Ising model on the simple cubic lattice, with J₁, J₄, J₅ and J₆

The infinite simple cubic lattice consists of the integer points (x, y, z), with metric R² = x² + y² + z². Each site has a spin σ = ±1, and H = Σ J σᵢσⱼ, counting each pair once, with couplings labelled by symmetry class.

class | R² | example | pairs per site
1 | 1 | (0,0,0) to (1,0,0) | 3
4 | 4 | (0,0,0) to (2,0,0) | 3
5 | 5 | (0,0,0) to (2,1,0) | 12
6 | 6 | (0,0,0) to (2,1,1) | 12

Bound the ground-state energy per site, E₀, for (J₁, J₄, J₅, J₆) = (−5, −1, 1, 1), (−8, 2, 3, −1), (5, 4, −2, −1), (3, −1, 1, 1), (8, −8, −8, 7) and (3, 1, 1, 1).

With spatial averages C = ⟨σᵢσⱼ⟩, the energy per site is E = 3J₁C₁ + 3J₄C₄ + 12J₅C₅ + 12J₆C₆. An inequality that holds in every state of a small cluster can be averaged over all the cluster's symmetry images. That makes it a linear constraint on these moments in any configuration, periodic or not. Below, a, b, c, … are the values on a cluster's sites, in order, and brackets give the classes of their pairs. Each step adds a constraint that the last optimum violates, and minimizes E again. The steps were picked from a wider search, with the final certificate known.

For (−5, −1, 1, 1), E = −15C₁ − 3C₄ + 12C₅ + 12C₆. Term by term, E ≥ −42 at the moments (C₁, C₄, C₅, C₆) = (1, 1, −1, −1).
On the triangle a (0,0,0), b (1,2,0), c (2,0,1) [ab, ac in class 5; bc in 6], ⟨(a+b+c)²⟩ = 3 + 4C₅ + 2C₆ ≥ 1, as the sum is odd, so L₁ = 1 + 2C₅ + C₆ ≥ 0. It was −2 at the last optimum; now linear programming gives E ≥ −30 at (1, 1, 0, −1).
On the right triangle a (0,0,0), b (2,1,0), c (0,0,1) [ac in 1; ab in 5; bc in 6], (b+c−a)² ≥ 1 gives L₂ = 1 − C₁ − C₅ + C₆ ≥ 0. It was −1; now E ≥ −26 at (1, 1, −1/3, −1/3).
On (0,0,0), (2,0,0), (0,1,0) [ac in 1; ab in 4; bc in 5], (b+c−a)² ≥ 1 gives L₃ = 1 − C₁ − C₄ + C₅ ≥ 0. It was −4/3; now E ≥ −22 at (1, −1/3, −1/3, −1/3).
On (0,0,0), (1,0,0), (2,0,0) [ab, bc in 1; ac in 4], (a−b+c)² ≥ 1 gives L₄ = 1 − 2C₁ + C₄ ≥ 0. It was −4/3; now E ≥ −96/5 at (3/5, 1/5, −1/5, −3/5).
On (1,2,0), (0,0,1), (2,1,2) [all pairs in class 6], (a+b+c)² ≥ 1 gives L₅ = 1 + 3C₆ ≥ 0. It was −4/5; now E ≥ −50/3 at (5/9, 1/9, −1/3, −1/3).
On a (0,−1,−1), b (1,0,0), c (2,0,0), d (1,1,0), e (0,0,1) [bc, bd in 1; be, cd in a further class 2, with R² = 2; ab, de in a further class 3, with R² = 3; ae, ce in 5; ac, ad in 6], ⟨(a−b+c+d+e)²⟩ = 5 − 4C₁ + 4C₅ + 4C₆ ≥ 1, so L₆ = 1 − C₁ + C₅ + C₆ ≥ 0. It was −2/9; now E ≥ −15 at (2/3, 1/3, 0, −1/3).
The certificate is E + 15 = (9/2)L₃ + (3/2)L₄ + (3/2)L₅ + (15/2)L₆, in which no term is negative. From above, a search of periodic cells suggests σ = −1 only where z ≡ 0, 1 mod 4 (4-site cell). Per cell 2 of 12, 4 of 12, 24 of 48 and 32 of 48 pairs are antiparallel, which matches the optimum, so E₀ = −15.
Relative to the ordering energy (a uniformly random configuration’s energy minus this one’s), 15, the gap went 180%, 100%, 73%, 47%, 28%, 11%, 0, and dropping one constraint reopens it to 20% (L₃) or 11% (L₆). Dropping just L₄ or L₅ costs nothing. For general couplings the multipliers are (−3J₁ − 6J₄ − 12J₅)/2 on L₃, (−3J₁ − 12J₅)/2 on L₄, (8J₆ − J₁ − 2J₄ − 12J₅)/2 on L₅ and (3J₁ + 6J₄ + 36J₅)/2 on L₆. Varying J₆ alone, the proof holds for J₆ ≥ 5/8.

For (−8, 2, 3, −1), E = −24C₁ + 6C₄ + 36C₅ − 12C₆. With L₁ to L₆, E ≥ −58 at (1/3, −1/3, −1, 1).
On the sites of L₂, (a+b−c)² ≥ 1 gives L₇ = 1 − C₁ + C₅ − C₆ ≥ 0. It was −4/3; now E ≥ −34 at (0, −1, −2/3, 1/3).
On (0,0,0), (2,0,0), (1,2,0) [ab in 4; ac, bc in 5], (a+b+c)² ≥ 1 gives L₈ = 1 + C₄ + 2C₅ ≥ 0. It was −4/3; now E ≥ −30 at (1/2, 0, −1/2, 0).
On a (0,−1,0), b (0,0,0), c (2,0,0), d (0,1,0), e (2,0,1) [ab, bd, ce in 1; ad, bc in 4; ac, be, cd in 5; ae, de in 6], ⟨(a−b+c+d−e)²⟩ = 5 − 6C₁ + 6C₅ − 4C₆ ≥ 1, so L₉ = 2 − 3C₁ + 3C₅ − 2C₆ ≥ 0. It was −1; now E ≥ −114/5 at (2/5, −1/5, −2/5, −1/5).
On a (0,0,−1), b (0,−1,0), c (1,0,0), d (2,0,0), e (0,1,0), f (0,0,1) [cd in 1; ab, ac, ae, bc, bf, ce, cf, ef in 2; af, be in 4; ad, bd, de, df in 5], ⟨(a+b−c+2d+e+f)²⟩ = 9 − 4C₁ + 4C₄ + 16C₅ ≥ 1, so L₁₀ = 2 − C₁ + C₄ + 4C₅ ≥ 0. It was −1/5; now E ≥ −22 at (1/3, −1/3, −1/3, 0).
The certificate is E + 22 = L₄ + L₈ + 6L₉ + 4L₁₀. Take σ = −1 only where y − z ≡ 0, 1 mod 4 (4-site cell). Per cell 4 of 12, 8 of 12, 32 of 48 and 24 of 48 pairs are antiparallel, which matches the optimum, so E₀ = −22.
Relative to the ordering energy, 22, the gap went 164%, 55%, 36%, 3.6%, 0, and dropping one constraint reopens it to 3.6% (L₄), 2.3% (L₈), 24% (L₉) or 3.6% (L₁₀). As C₁ = 1/3 − (1/3)L₄ + (2/3)L₈ − (1/3)L₁₀, any configuration within ε of E₀ has 1/3 − (1/3)ε ≤ C₁ ≤ 1/3 + (2/3)ε.

For (5, 4, −2, −1), E = 15C₁ + 12C₄ − 24C₅ − 12C₆. With L₁ to L₁₀, E ≥ −63 at (−1, −1, 1, 1).
On the sites of L₈, (a+b−c)² ≥ 1 gives L₁₁ = 1 + C₄ − 2C₅ ≥ 0. It was −2; now E ≥ −39 at (−1, −1, 0, 1).
On the sites of L₂, (a−b+c)² ≥ 1 gives L₁₂ = 1 + C₁ − C₅ − C₆ ≥ 0. It was −1; now E ≥ −27 at (−1, −1, 0, 0).
On the sites of L₄, (a+b+c)² ≥ 1 gives L₁₃ = 1 + 2C₁ + C₄ ≥ 0. It was −2; now E ≥ −24 at (0, −1, 0, 1).
On (0,0,0), (2,0,0), (1,2,1) [ab in 4; ac, bc in 6], (a+b−c)² ≥ 1 gives L₁₄ = 1 + C₄ − 2C₆ ≥ 0. It was −2; now E ≥ −21 at (−1/3, −1/3, 1/3, 1/3).
On the sites of L₉, ⟨(a+b−c+d−e)²⟩ = 5 + 6C₁ − 6C₅ − 4C₆ ≥ 1, so L₁₅ = 2 + 3C₁ − 3C₅ − 2C₆ ≥ 0. It was −2/3; now E ≥ −75/4 at (−1/4, −1/2, 1/4, 1/4).
On a (2,0,−1), b (0,−1,0), c (0,0,0), d (2,0,0), e (0,1,0), f (2,0,1) [ad, bc, ce, df in 1; af, be, cd in 4; ac, bd, cf, de in 5; ab, ae, bf, ef in 6], ⟨(a−b−c+d−e+2f)²⟩ = 9 + 10C₁ + 4C₄ − 10C₅ − 12C₆ ≥ 1, so L₁₆ = 4 + 5C₁ + 2C₄ − 5C₅ − 6C₆ ≥ 0. It was −1; now E ≥ −17 at (−1/3, −1/3, 1/3, 0).
The certificate is E + 17 = (13/2)L₁₁ + 2L₁₃ + (3/4)L₁₅ + (7/4)L₁₆. Take σ = −1 only where x + y − z ≡ 0 mod 3 (3-site cell). Per cell 6 of 9, 6 of 9, 12 of 36 and 18 of 36 pairs are antiparallel, which matches the optimum, so E₀ = −17.
Relative to the ordering energy, 17, the gap went 271%, 129%, 59%, 41%, 24%, 10%, 0, and dropping one constraint reopens it to 54% (L₁₁), 18% (L₁₃), 5.9% (L₁₅) or 10% (L₁₆). The simpler choice of σ = +1 everywhere has moments (1, 1, 1, 1), so the certificate's nonzero term is L₁₃ = 4, and it lies 2·4 = 8 above the lower bound.

For (3, −1, 1, 1), E = 9C₁ − 3C₄ + 12C₅ + 12C₆. With L₁ to L₁₆, E ≥ −20 at (−1, 1, −1/3, −1/3).
On the sites of L₂, (a+b+c)² ≥ 1 gives L₁₇ = 1 + C₁ + C₅ + C₆ ≥ 0. It was −2/3; now E ≥ −14 at (−1/3, 1, −1/3, −1/3).
The certificate is E + 14 = (3/2)L₁ + (1/2)L₅ + 9L₁₇ + 3(1 − C₄). Take σ = −1 only where y + z ≡ 0 mod 2 (2-site cell). Per cell 4 of 6, 0 of 6, 16 of 24 and 16 of 24 pairs are antiparallel, which matches the optimum, so E₀ = −14.
Relative to the ordering energy, 14, the gap went 43%, 0, and dropping one constraint reopens it to 7.1% (L₅) or 43% (L₁₇). Dropping just L₁ costs nothing. For general couplings the multipliers are (12J₅ − 3J₁)/2 on L₁, (8J₆ − J₁ − 4J₅)/2 on L₅, 3J₁ on L₁₇ and −3J₄ on (1 − C₄). Varying J₄ alone, the proof holds for J₄ ≤ 0.

For (8, −8, −8, 7), E = 24C₁ − 24C₄ − 96C₅ + 84C₆. With L₁ to L₁₇, E ≥ −388/3 at (−1/9, 1, 7/9, −1/3).
On the sites of L₁, (b+c−a)² ≥ 1 gives L₁₈ = 1 − 2C₅ + C₆ ≥ 0. It was −8/9; now E ≥ −292/3 at (−5/9, 1, 1/3, −1/3).
On the sites of L₃, (a−b+c)² ≥ 1 gives L₁₉ = 1 + C₁ − C₄ − C₅ ≥ 0. It was −8/9; now E ≥ −76 at (−5/9, 1/9, 1/3, −1/3).
The certificate is E + 76 = 16L₅ + 36L₁₈ + 24L₁₉. Take σ = −1 only where z ≡ 0 mod 2 (2-site cell). Per cell 2 of 6, 0 of 6, 8 of 24 and 16 of 24 pairs are antiparallel, and the moments are (1/3, 1, 1/3, −1/3), so E₀ = −76.
Relative to the ordering energy, 76, the gap went 70%, 28%, 0, and dropping one constraint reopens it to 42% (L₅), 32% (L₁₈) or 28% (L₁₉). The simpler choice of σ = +1 everywhere has moments (1, 1, 1, 1), so the certificate's nonzero term is L₅ = 4, and it lies 16·4 = 64 above the lower bound.

For (3, 1, 1, 1), E = 9C₁ + 3C₄ + 12C₅ + 12C₆. With L₁ to L₁₉, E ≥ −12 at (−1/3, −1/3, −1/3, −1/3).
On the sites of L₉, ⟨(a+b+c+d+e)²⟩ = 5 + 6C₁ + 4C₄ + 6C₅ + 4C₆ ≥ 1, so L₂₀ = 2 + 3C₁ + 2C₄ + 3C₅ + 2C₆ ≥ 0. It was −4/3; now E ≥ −10 at (−1/3, 1/3, −1/3, −1/3).
On a (0,0,0), b (2,1,0), c (0,2,0), d (0,0,1), e (2,1,1), add these lines, whose means follow the arrows:
  ad + be → 2C₁
  ac → C₄
  ab + bc + cd + de → 4C₅
  ae + bd + ce → 3C₆
Over 2⁵ states the least sum is −2, so L₂₁ = 2 + 2C₁ + C₄ + 4C₅ + 3C₆ ≥ 0. It was −2/3; now E ≥ −9 at (−2/3, 1/3, 0, −1/3).
The certificate is E + 9 = (3/4)L₅ + (15/4)L₁₇ + (3/4)L₂₀ + (3/2)L₂₁. Take σ = −1 only where 2x + 2y + z ≡ 0, 1 mod 4 (4-site cell). Per cell 10 of 12, 4 of 12, 24 of 48 and 32 of 48 pairs are antiparallel, which matches the optimum, so E₀ = −9.
Relative to the ordering energy, 9, the gap went 33%, 11%, 0, and dropping one constraint reopens it to 6.7% (L₅) or 11% (L₂₁). Dropping just L₁₇ or L₂₀ costs nothing. As C₄ = 1/3 + (1/6)L₅ − (3/2)L₁₇ + (1/2)L₂₀, any configuration within ε of E₀ has 1/3 − (2/5)ε ≤ C₄ ≤ 1/3 + (2/3)ε.

The searches whose results were kept took 2 s.